Classical Heisenberg spins on the square lattice, with J₁, J₂, J₃, J₅ and J₆

The infinite square lattice consists of the integer points (x, y), with metric R² = x² + y². Each site has a classical unit vector S in three dimensions, and H = Σ J Sᵢ·Sⱼ, counting each pair once, with couplings labelled by symmetry class.

class | R² | example | pairs per site
1 | 1 | (0,0) to (1,0) | 2
2 | 2 | (0,0) to (1,1) | 2
3 | 4 | (0,0) to (2,0) | 2
5 | 8 | (0,0) to (2,2) | 2
6 | 9 | (0,0) to (3,0) | 2

Bound the ground-state energy per site, E₀, for (J₁, J₂, J₃, J₅, J₆) = (12, −6, 1, 1, 1), (6, 6, −1, 3, −2), (−6, 4, 2, 1, 1) and (−8, 1, 9, 3, 6).

Decimal bounds are rounded outwards (lower ones down, upper ones up). Gaps come from the printed bounds.

The Luttinger–Tisza method relaxes |S| = 1 on every site to ⟨|S|²⟩ = 1 on average. The energy is then a quadratic form in Fourier modes, so E₀ ≥ min λ(k), where λ is Λ = ½ Σ J e^(ik·r), summed over the separations r. Here k·r = ux + vy.
Λ = J₁(cos u + cos v) + 2J₂ cos u cos v + J₃(cos 2u + cos 2v) + 2J₅ cos 2u cos 2v + J₆(cos 3u + cos 3v)

Symmetric points of the zone give:
k₁ = (0°, 0°): 2J₁ + 2J₂ + 2J₃ + 2J₅ + 2J₆
k₂ = (180°, 0°): 2J₃ + 2J₅ − 2J₂
k₃ = (180°, 180°): 2J₂ + 2J₃ + 2J₅ − 2J₁ − 2J₆

For (12, −6, 1, 1, 1), in terms of each class's mean C = ⟨Sᵢ·Sⱼ⟩, the energy per site is E = 24C₁ − 12C₂ + 2C₃ + 2C₅ + 2C₆ ≥ −42. A squared sum of the spins a, b, c, … of a cluster is never negative, and averaging it over the cluster's symmetry images constrains these means. Brackets give the classes of its pairs. Elaborate squares can do better than simple ones, but are listed only where they match the best bound from λ.
On the right triangle a (0,0), b (1,0), c (0,1) [ab, ac in class 1; bc in 2], ⟨|2a + b + c|²⟩ = 6 + 8C₁ + 2C₂, so L₁ = 3 + 4C₁ + C₂ ≥ 0.
On the right triangle a (0,0), b (2,0), c (1,1) [ac, bc in 2; ab in 3], ⟨|2c − a − b|²⟩ = 6 − 8C₂ + 2C₃, so L₂ = 3 − 4C₂ + C₃ ≥ 0.
On (0,0), (1,1), (2,2) [ab, bc in 2; ac in 5], ⟨|a − 2b + c|²⟩ = 6 − 8C₂ + 2C₅, so L₃ = 3 − 4C₂ + C₅ ≥ 0. So E + 34 = 4L₁ + 2L₂ + 2L₃ + 8(1 + C₁) + 2(1 + C₆) ≥ 0.
In floating point, λ = 18, 16, −34 at the symmetric points. The least found is −34, at k₃.
Collinear spins at azimuth k·r on the site at r, with k = (180°, 180°), all at polar angle 90° (as whenever none is given), have C = (−1, 1, 1, 1, −1) and E = −34. So E₀ = −34. Relative to the size of the upper bound, the gaps were 24% (bonds) and 0 (squares). The lower bound used only ⟨|S|²⟩ = 1, so it holds for every mode. The uniform mode has eigenvalue 18, so at magnetization M, E ≥ −34 + 52M², and a field h ≥ 104, which adds −hM, saturates the spins.

For (6, 6, −1, 3, −2), E = 12C₁ + 12C₂ − 2C₃ + 6C₅ − 4C₆ ≥ −36.
On the square a (0,0), b (1,0), c (0,1), d (1,1) [ab, ac, bd, cd in 1; ad, bc in 2], ⟨|a + b + c + d|²⟩ = 4 + 8C₁ + 4C₂, so L₄ = 1 + 2C₁ + C₂ ≥ 0.
On the sites of L₃, L₅ = ⟨|a + b + c|²⟩ = 3 + 4C₂ + 2C₅ ≥ 0.
On (0,0), (1,0), (3,0) [ab in 1; bc in 3; ac in 6], L₆ = ⟨|a + b − c|²⟩ = 3 + 2C₁ − 2C₃ − 2C₆ ≥ 0.
On a (−1,0), b (0,0), c (2,0), d (1,2) [ab in 1; bc in 3; bd, cd in a further class 4, with R² = 5; ad in 5; ac in 6], L₇ = ⟨|2a + b − c + d|²⟩ = 7 + 4C₁ − 2C₃ + 4C₅ − 4C₆ ≥ 0.
On the centred square a (0,0), b (2,0), c (1,1), d (0,2), e (2,2) [ac, bc, cd, ce in 2; ab, ad, be, de in 3; ae, bd in 5], ⟨|a + b + 2c + d + e|²⟩ = 8 + 16C₂ + 8C₃ + 4C₅, so L₈ = 2 + 4C₂ + 2C₃ + C₅ ≥ 0. So E + 81/5 = 4L₄ + (8/5)L₅ + (4/5)L₆ + (3/5)L₇ + (2/5)L₈ ≥ 0.
Here λ = 24, −8, 8 at the symmetric points. A numerical search suggests the line k = (q, 0). Along it, with t = cos q, λ = −8t³ + 10t² + 24t − 2, which is least at t = −2/3. The least found is −11.1852, at k = (131.8°, 0°). A grid of N steps along each reciprocal period misses at most B(2π/N)²/8, where B sums bounds on Λ's second derivatives in those phases. With B = 128, the grids N = 8, 64, 8192 (refined only where needed, in interval arithmetic) have the least λ = −11.1421, −11.1584, −11.18518, and so prove E₀ ≥ −21.1, −11.32, −11.1852.
Coplanar spins with k = (131.8°, 0°) have C = (0.166734, −0.666532, 0.444266, −0.111469, 0.907564) and E ≤ −11.1851. So −11.1852 ≤ E₀ ≤ −11.1851. The gaps were 222% (bonds), 45% (squares) and 0.00089% (Luttinger–Tisza, all from the grid and rounding).

For (−6, 4, 2, 1, 1), E = −12C₁ + 8C₂ + 4C₃ + 2C₅ + 2C₆ ≥ −28.
On the centred square a (0,−1), b (−1,0), c (0,0), d (1,0), e (0,1) [ac, bc, cd, ce in 1; ab, ad, be, de in 2; ae, bd in 3], ⟨|a + b − 2c + d + e|²⟩ = 8 − 16C₁ + 8C₂ + 4C₃, so L₉ = 2 − 4C₁ + 2C₂ + C₃ ≥ 0.
On the sites of L₇, L₁₀ = ⟨|2a − b + c + d|²⟩ = 7 − 4C₁ − 2C₃ + 4C₅ + 4C₆ ≥ 0.
On the sites of L₉, L₁₁ = ⟨|a + b − c + d + e|²⟩ = 5 − 8C₁ + 8C₂ + 4C₃ ≥ 0.
On a (−1,0), b (0,0), c (1,0), d (2,0), e (0,2) [ab, bc, cd in 1; ac, bd, be in 3; ae, ce in 4; de in 5; ad in 6], ⟨|a + b − c + 2d + e|²⟩ = 8 − 4C₁ + 4C₃ + 4C₅ + 4C₆, so L₁₂ = 2 − C₁ + C₃ + C₅ + C₆ ≥ 0. So E + 113/12 = L₉ + (1/3)L₁₀ + (3/4)L₁₁ + (2/3)L₁₂ ≥ 0.
Here λ = 4, −2, 24 at the symmetric points. A numerical search suggests the line k = (q, q). Along it, with t = cos q, λ = 8t⁴ + 8t³ + 8t² − 18t − 2, which is least at t = 1/2. The least found is −15/2, at k = (60°, 60°). With B = 78, the grids N = 8, 64, 8192 have the least λ = −7, −7.4946, −7.5000, and so prove E₀ ≥ −13.1, −7.589, −7.5001.
Coplanar spins with k = (60°, 60°) have C = (1/2, 1/4, −1/2, 1/4, −1) and E = −15/2. So −7.5001 ≤ E₀ ≤ −15/2. The gaps were 273% (bonds), 26% (squares) and 0.0013% (Luttinger–Tisza, all from the grid and rounding).

For (−8, 1, 9, 3, 6), E = −16C₁ + 2C₂ + 18C₃ + 6C₅ + 12C₆ ≥ −54.
On the sites of L₆, ⟨|a + b + 2c|²⟩ = 6 + 2C₁ + 4C₃ + 4C₆, so L₁₃ = 3 + C₁ + 2C₃ + 2C₆ ≥ 0.
On the sites of L₈, L₁₄ = ⟨|a + b − c + d + e|²⟩ = 5 − 8C₂ + 8C₃ + 4C₅ ≥ 0.
On the square a (0,0), b (2,0), c (0,2), d (2,2) [ab, ac, bd, cd in 3; ad, bc in 5], ⟨|a + b + c + d|²⟩ = 4 + 8C₃ + 4C₅, so L₁₅ = 1 + 2C₃ + C₅ ≥ 0. So E + 1013/36 = (38/9)L₉ + (8/9)L₁₃ + (29/36)L₁₄ + (25/9)L₁₅ + (92/9)(1 + C₆) ≥ 0.
Here λ = 22, 22, 30 at the symmetric points. A numerical search suggests the line k = (q, q). Along it, with t = cos q, λ = 24t⁴ + 48t³ + 14t² − 52t − 12, which is least at t = 0.4569. The least found is −27.2120, at k = (62.8°, 62.8°). With B = 248, the grids N = 8, 64, 8192 have the least λ = −18.8995, −27.1884, −27.21197, and so prove E₀ ≥ −38.1, −27.49, −27.2120.
Coplanar spins with k = (62.8°, 62.8°) have C = (0.45710, 0.20894, −0.58212, 0.33887, −0.98927) and E ≤ −27.2119. So −27.2120 ≤ E₀ ≤ −27.2119. The gaps were 98% (bonds), 3.4% (squares) and 0.00037% (Luttinger–Tisza, all from the grid and rounding).